Rydberg blockade on a polyhedron of 20 triangles and 6 hexagons, at detuning Δ = 6

Among 24 atoms, the blockaded pairs are the path 1–2–…–24, 1–3, 1–4, 1–11, 2–11, 2–24, 3–24, 4–6, 5–19, 5–20, 6–8, 7–9, 7–10, 8–17, 9–17, 10–12, 12–14, 13–15, 13–23, 14–16, 15–23, 16–18, 18–21, 19–21, 20–22, 22–24. No such pair may be doubly excited. In units of half the Rabi frequency, H = −Σ σˣᵢ − Δk on the allowed configurations, where k counts excited atoms and Δ = 6. Bound the lowest energy E₀.

Bounds, including those on Hψ/ψ, ⟨k⟩ and the cliques' levels, are rounded outwards (lower ones down, upper ones up). Widths come from the printed bounds.

Keeping the blockade only inside the cliques {1,2,3}, {4,5,6}, {7,8,9}, {10,11,12}, {13,14,15}, {16,17,18}, {19,20,21}, {22,23,24} enlarges the space, which can only lower the energy. Each clique is then a superatom whose drive grows as √size, with lowest level −(6 + √(36 + 4×3))/2 > −6.465, so E₀ ≥ −8×6.465 = −51.72.

Off-diagonal elements are ≤ 0, so E₀ ≥ min Hψ/ψ for any ψ > 0 (Barta). The N(k) configurations with k excitations leave at most F(k) atoms free to be excited. Take ψ = 2.1ᵏ. Then Hψ/ψ (last column) is lowest for an excited set that leaves the most free:
k | N | such a set | its free atoms | F | −k/2.1 − 6k − 2.1F ≥
0 | 1 | {} | {1…24} | 24 | −50.4
1 | 24 | {1} | {5…10,12…24} | 19 | −46.38
2 | 228 | {1,24} | {5…10,12…21} | 16 | −46.56
3 | 1092 | {1,5,21} | {7,8,9,10,12…17,23,24} | 12 | −44.63
4 | 2778 | {1,5,21,24} | {7,8,9,10,12…17} | 10 | −46.91
5 | 3624 | {1,5,7,17,21} | {12,13,14,15,23,24} | 6 | −44.99
6 | 2144 | {1,5,7,17,21,24} | {12,13,14,15} | 4 | −47.26
7 | 420 | {1,5,7,12,15,17,21} | {24} | 1 | −47.44
8 | 9 | {1,5,7,12,15,17,21,24} | {} | 0 | −51.81
So this ψ gives E₀ ≥ −51.81. From above, ψ = 33ᵏ weights the rows by N×1089ᵏ, mostly k = 7 (4.11%) and k = 8 (95.87%). The unrounded weights give ⟨k⟩ ≥ 7.958, so E₀ ≤ −(6 + 2/33)⟨k⟩ ≤ −48.23.

Now let ψ be any function of k. Barta gives E₀ ≥ −49.57 if every ratio r(k) = ψ(k+1)/ψ(k) has F(k)r(k) ≤ 49.57 − 6k − k/r(k−1). Rounding each down:
  r(0) = 49.57/24 → 2.065
  r(1) = (49.57 − 6 − 1/2.065)/19 → 2.267
  r(2) = (49.57 − 12 − 2/2.267)/16 → 2.292
  r(3) = (49.57 − 18 − 3/2.292)/12 → 2.521
  r(4) = (49.57 − 24 − 4/2.521)/10 → 2.398
  r(5) = (49.57 − 30 − 5/2.398)/6 → 2.914
  r(6) = (49.57 − 36 − 6/2.914)/4 → 2.877
  r(7) = (49.57 − 42 − 7/2.877)/1 → 5.136
and finally 49.57 − 48 − 8/5.136 ≈ 0.012 ≥ 0. This is a tridiagonal eigenproblem with squared off-diagonals (k+1)F(k) = 24, 38, 48, 48, 50, 36, 28, 8. Rayleigh's upper bound replaces F(k) by its mean (k+1)N(k+1)/N(k), giving 24, 2²×228/24 ≈ 38.0, 3²×1092/228 ≈ 43.1, 4²×2778/1092 ≈ 40.7, 5²×3624/2778 ≈ 32.6, 6²×2144/3624 ≈ 21.3, 7²×420/2144 ≈ 9.60, 8²×9/420 ≈ 1.37.

Barta's and Rayleigh's bounds, each optimized separately, with parameters counted after symmetry and widths relative to the 1.3 that driving provably gains below −48:
  ψ(k), from the two tridiagonal eigenvalues (8 parameters): [−49.5607, −48.2548], 100%
  a factor per excited atom (2 parameters): [−51.7129, −48.2702], 265%
  × a function of k (9 parameters): [−49.5607, −48.2844], 98.2%
  × a factor per free atom (11 parameters, 0.2 s): [−49.3566, −49.1502], 16%
  × second-neighbour pair factors (13 parameters, 0.1 s): [−49.3498, −49.2025], 11%
  eigenvector (all 10,320 configurations): [−49.3001, −49.3000]

Eigenvectors also give E₀ ≥ −47.3539 at Δ = 5.75 and −51.2504 at 6.25. By concavity in Δ, the ground state's ⟨k⟩ lies between 4(49.3 − 47.3539) = 7.7844 and 4(51.2504 − 49.3) = 7.8016. So a measurement finds one of the 9 maximum independent sets with probability ≥ ⟨k⟩ − 7 ≥ 0.7844 (numerically 0.81).